Weighted clusters for the spin-1/2 XXZ model on the honeycomb lattice, Δ = 2

Spins 1/2 sit on the infinite honeycomb lattice. Its 2D cell has two sites (A1, A2), and A2(−1,0) is A2 shifted by (−1,0) cells. Each cell's three bonds are equivalent, with J = 1: A1–A2, A1–A2(−1,0), A1–A2(0,−1).
H = Σ J (SˣᵢSˣⱼ + SʸᵢSʸⱼ + Δ SᶻᵢSᶻⱼ) counts each bond once, with Δ = 2 and ħ = 1. Bound the ground-state energy per site, e.

Bounds are rounded outwards (lower ones down, upper ones up). Unless stated otherwise, gaps and percentages come from the printed numbers.

Let t be the mean of ⟨SˣSˣ + SʸSʸ⟩ over the bonds and z that of ⟨SᶻSᶻ⟩ over the bonds. Then e = 1.5 t + 3z. One bond splits by its total Sᶻ, with levels −1, 0, 0.5. Term by term, e ≥ −(3/2) × 1 = −1.5000.

Any state bounds e from above. These repeat a unit along the given cell vectors, perhaps with commuting or disjoint gates on top, so that interval arithmetic can evaluate them on the infinite lattice.
optimized unit | repeated by | e ≤
two unentangled spins | (1,0) (0,1) | −0.75 + 10⁻⁶
two spins with 3 commuting gates exp(−iθSᶻSᶻ), one a bond, in local axes | (1,0) (0,1) | −0.8361
one 16-site cluster | (3,−2) (1,2) | −0.8221
one 16-site cluster joined by four 4-site gates | (3,−2) (1,2) | −0.8402

For Anderson's cluster bound, spread one cell's total couplings, 3 for t and 6 for z, over the matching terms in a cluster, to make an operator W. Averaged over its symmetry copies, ⟨W⟩ = 2e in the ground state, so e ≥ λ/2 for its lowest eigenvalue λ. The weights can be tuned, and other terms added with weights that cancel over equivalent places, since neither changes that average. These are six of 31 clusters tried with tuned weights, each the best trade-off of bound and simplicity in its size range, except III, picked as a weaker contrast:
I, A1 with its three neighbours: A1, A2, A2(−1,0), A2(0,−1)
II, a bond with its four neighbours: A1, A2, A1(1,0), A1(0,1), A2(−1,0), A2(0,−1)
III, a hexagon: A1, A2, A1(1,0), A2(1,−1), A1(1,−1), A2(0,−1)
IV, A1 with its three neighbours and five further sites: A1, A2, A2(−1,0), A2(0,−1), A1(−1,0), A1(0,−1), A2(−1,−1), A1(1,−1), A1(−1,1)
V, a hexagon with its six neighbours: A1, A2, A1(1,0), A2(1,−1), A1(1,−1), A2(0,−1), A1(0,1), A1(0,−1), A2(1,0), A2(−1,0), A1(2,−1), A2(1,−2)
VI, a bond with its four neighbours and eight further sites: A1, A2, A1(1,0), A1(0,1), A2(−1,0), A2(0,−1), A1(1,−1), A1(−1,1), A2(1,−1), A2(−1,1), A1(−1,0), A1(0,−1), A2(1,0), A2(0,1)

The table has certified lower bounds on e, with the number of free weights in brackets. The gap is from a row's best bound to the best trial state's energy, relative to that energy's magnitude, 0.8402.
cluster | sites | bonds | equal weights | tuned weights | added pair terms | added four-site terms | gap | seconds
I | 4 | 3 | −0.9115 | none free | none free | none free | 8.5% | <0.1
II | 6 | 5 | −0.9127 | −0.8838 (2) | −0.8838 (4) | −0.8838 (7) | 5.2% | 0.4
III | 6 | 6 | −0.9640 | none free | none free | none free | 15% | 0.1
IV | 9 | 9 | −0.8992 | −0.8593 (8) | −0.8461 (30) | not run | 0.70% | 0.7
V | 12 | 12 | −0.8988 | −0.8495 (2) | −0.8437 (6) | −0.8432 (40) | 0.36% | 5
VI | 14 | 15 | −0.8864 | −0.8458 (8) | −0.8431 (38) | not run | 0.35% | 14
On VI, tuned weights close 88% of the gap from −0.8864 and added pair terms 5.8%. The 4 sites of I beat the 6 of III by 0.0525.

Number the sites of V from 1 to 12. Each row's terms share its weight evenly.
for | terms | equal weight | mean in a ground state of that W | tuned weight
t | 1–2, 1–6, 2–3, 3–4, 4–5, 5–6 | 1.5 | −0.106 | 1.6
t | 1–10, 2–7, 3–9, 4–11, 5–12, 6–8 | 1.5 | −0.309 | 1.4
z | 1–2, 1–6, 2–3, 3–4, 4–5, 5–6 | 3 | −0.157 | 5.6
z | 1–10, 2–7, 3–9, 4–11, 5–12, 6–8 | 3 | −0.235 | 0.4
Equal weights let t be −0.309 on 1–10 but −0.106 on the equivalent 1–2. Tuning gives these two terms the weights 0.23 and 0.27, and both means become −0.141 in a mixture of the tuned W's lowest states. For total Sᶻ = 0, 1, 2, 3, 4, W's lowest levels are −1.6990, −1.6656, −1.6285, −1.5810, −0.8620, and no other sector goes below the least of them. With these rounded weights, interval Cholesky factorization proves W ≥ −1.6991, so e ≥ −0.8496. The table's −0.8495 comes from a separate certificate, with the weights tuned to seven decimals.

That optimum still tells apart operators that the lattice makes equivalent. Added terms equalize the sets (a) and (b) in turn, each the best of up to four tried, using two of the four further free weights.
set | added terms | mean just before its turn | weight
(a) | Sᶻ₁Sᶻ₄, Sᶻ₃Sᶻ₆, Sᶻ₂Sᶻ₅ | −0.190 | 0.75
(a) | Sᶻ₇Sᶻ₉, Sᶻ₇Sᶻ₁₀, Sᶻ₈Sᶻ₁₀, Sᶻ₈Sᶻ₁₂, Sᶻ₉Sᶻ₁₁, Sᶻ₁₁Sᶻ₁₂ | −0.215 | −0.75
(b) | SˣSˣ + SʸSʸ on 1–4, 2–5, 3–6 | −0.019 | 0.05
(b) | SˣSˣ + SʸSʸ on 7–9, 7–10, 8–10, 8–12, 9–11, 11–12 | −0.045 | −0.05
The four earlier weights are now 1.89, 1.11, 4.4, 1.6. With this rounding, W ≥ −1.6875, so e ≥ −0.8438, a gain of 0.0058. With unrounded weights, the two steps bring 94% and 6% of the gain. The table's −0.8437 comes from a separate certificate, with all six free weights tuned to seven decimals.

The best lower bound is the table's entry for VI with added pair terms, whose certificate isn't printed. So −0.8431 ≤ e ≤ −0.8402, which is 0.0902 to 0.0931 below the unentangled state's −0.75. Quantum Monte Carlo on 968 sites at temperature 1/40 gives an uncertified −0.8407 ± 0.0001.
uncertified mean | optimum of cluster VI | best trial state | difference × coefficient in e
t | −0.1253 | −0.1159 | 0.0141
z | −0.2184 | −0.2221 | −0.0111
The last column adds up to 0.0030, which differs from cluster VI's gap of 0.0029 owing to rounding.

Retuning cluster V, without added terms, at other values of Δ gives these bounds, beside its uncertified means:
Δ | e ≥ | t | z
0.5 | −0.5028 | −0.29 | −0.09
1 | −0.5848 | −0.26 | −0.13
1.5 | −0.7010 | −0.20 | −0.18
2.5 | −1.0152 | −0.11 | −0.23
3 | −1.1890 | −0.09 | −0.23
4 | −1.5475 | −0.06 | −0.24
Used as a trial state at another Δ, the original ground state has energy e + (1.5 z)(Δ − 2), which can't be below that row's bound. Since e ≤ −0.8402, Δ = 3 gives z ≥ (−1.1890 + 0.8402)/1.5 ≥ −0.233 and Δ = 1.5 gives z ≤ (−0.7010 + 0.8402)/(−0.75) ≤ −0.185.